Bottom of the lowest band, from local energies, in a square lattice with plane group p4gm

A particle in the infinite continuum has H = −∇² + V, where

V = 0.6 C₁ + 0.5 C₂
C₁ = cos 2x + cos 2y
C₂ = sin 4x sin y − sin x sin 4y

Lengths are in units of a/2π and energies of (2πħ/a)²/2m, for a square of side a. Reciprocal vectors G = (h, j) have integer entries, and |G|² = h² + j². Bound the least energy E₀, which is measured from V's mean.

Bounds are rounded outwards (lower ones down, upper ones up). Percentages come from the printed numbers.

Term by term V ≥ −(0.6×2 + 0.5×2) = −2.2, and subdividing the cell proves V ≥ v = −1.89. To improve on E₀ ≥ −1.89, write H = (∇ + ∇S)†·(∇ + ∇S) + ε, with S real and periodic. Here ε = V + ∇²S − |∇S|² is the local energy of exp(−S). The first term is nonnegative and annihilates exp(−S), so min ε ≤ E₀ ≤ max ε (Barta).

Build S from C₁ and C₂. Each symmetrized wave C below has −∇²C = tC, so its coefficient in ∇Cᵢ·∇Cⱼ is that in CᵢCⱼ times (tᵢ + tⱼ − t)/2.

wave | t | size at most
C₁ | 4 | 2
C₂ | 17 | 2
C₃ = sin 2x sin y − sin x sin 2y | 5 | 2
C₄ = cos 2x cos 2y | 8 | 1
C₅ = cos 4x + cos 4y | 16 | 2
C₆ = cos 3x cos 3y | 18 | 1
C₇ = sin 4x sin 3y − sin 3x sin 4y | 25 | 2
C₈ = cos 5x cos 3y + cos 3x cos 5y | 34 | 2
C₉ = sin 6x sin y − sin x sin 6y | 37 | 2
C₁₀ = cos 5x cos 5y | 50 | 1
C₁₁ = cos 8x + cos 8y | 64 | 2
C₁₂ = cos 8x cos 2y + cos 2x cos 8y | 68 | 2

C₁² = 1 + 2 C₄ + (1/2) C₅, so |∇C₁|² = 4 − 2 C₅
C₁C₂ = (1/2) C₃ − (1/2) C₂ + (1/2) C₇ + (1/2) C₉, so ∇C₁·∇C₂ = 4 C₃ − C₂ − C₇ − 4 C₉
C₂² = 1/2 − (1/4) C₁ − (1/2) C₆ + (1/2) C₈ − (1/2) C₁₀ − (1/4) C₁₁ + (1/4) C₁₂, so |∇C₂|² = 17/2 − (15/4) C₁ − 4 C₆ + 4 C₁₀ + (15/4) C₁₁ − (17/4) C₁₂

For S = s₁C₁ + s₂C₂, ε has mean −4 s₁² − 8.5 s₂², and its terms include C₁ times 0.6 − 4 s₁ + 3.75 s₂² and C₂ times 0.5 − 17 s₂ + 2 s₁s₂.

The coefficients 0.15 and 1/34 would make ∇²S cancel V. Tuned for a term-by-term estimate, S = 0.15 C₁ + 0.03 C₂ gives
ε = −0.09765 + 0.003375 C₁ − 0.001 C₂ − 0.036 C₃ + 0.045 C₅ + 0.0036 C₆ + 0.009 C₇ + 0.036 C₉ − 0.0036 C₁₀ − 0.003375 C₁₁ + 0.003825 C₁₂.
The waves add up to at most 0.28235 in size, so E₀ ≥ −0.3800.

Tuned for the true minimum, S = 0.13 C₁ + 0.031 C₂ gives
ε = −0.0757685 + 0.08360375 C₁ − 0.01894 C₂ − 0.03224 C₃ + 0.0338 C₅ + 0.003844 C₆ + 0.00806 C₇ + 0.03224 C₉ − 0.003844 C₁₀ − 0.00360375 C₁₁ + 0.00408425 C₁₂.
Subdivision proves −0.2618 ≤ ε ≤ 0.161 everywhere.

Since min ε is concave in S, it can be maximized numerically, and then proved by subdivision. The listed waves join S in order of their terms' sizes in the last ε above. The shortfall is measured from the upper end of −0.0978709 ≤ E₀ ≤ −0.0978708, which Ritz's method and a Schur complement give in 437 fully symmetric functions (the ground state is positive, so it has that symmetry).

waves in S | rounded coefficients of C₁, C₂ | E₀ ≥ | relative shortfall | time
C₁ and C₂ | 0.13, 0.031 | −0.2607 | 166% | 40 ms
+ C₃, C₅ | 0.15, 0.028 | −0.1527 | 56% | 38 ms
+ C₇, C₉, C₁₂ | 0.15, 0.029 | −0.1114 | 14% | 91 ms
+ C₄, C₆, C₈, C₁₀, C₁₁ | 0.15, 0.030 | −0.1077 | 10% | 0.2 s
+ 12 more from the previous row's ε | 0.15, 0.030 | −0.09846 | 0.60% | 0.4 s
+ 24 more from the previous row's ε | 0.15, 0.030 | −0.097898 | 0.028% | 2.1 s

The dual of the first row minimizes the energy over densities subject only to the uncertainty relation ⟨−∇²⟩ ≥ 4 ⟨C₁⟩²/⟨4 − 2 C₅⟩ and those for other mixtures of C₁ and C₂. These means are uncertified:

mean of | relaxed density | ground state
C₁ | −0.61 | −0.30
C₂ | −0.23 | −0.03
−∇² | 0.22 | 0.098

Second-order perturbation theory gives −0.6²×1/4 − 0.5²×(1/2)/17 ≈ −0.09735, which is provably too high, by about 0.53% of |E₀|.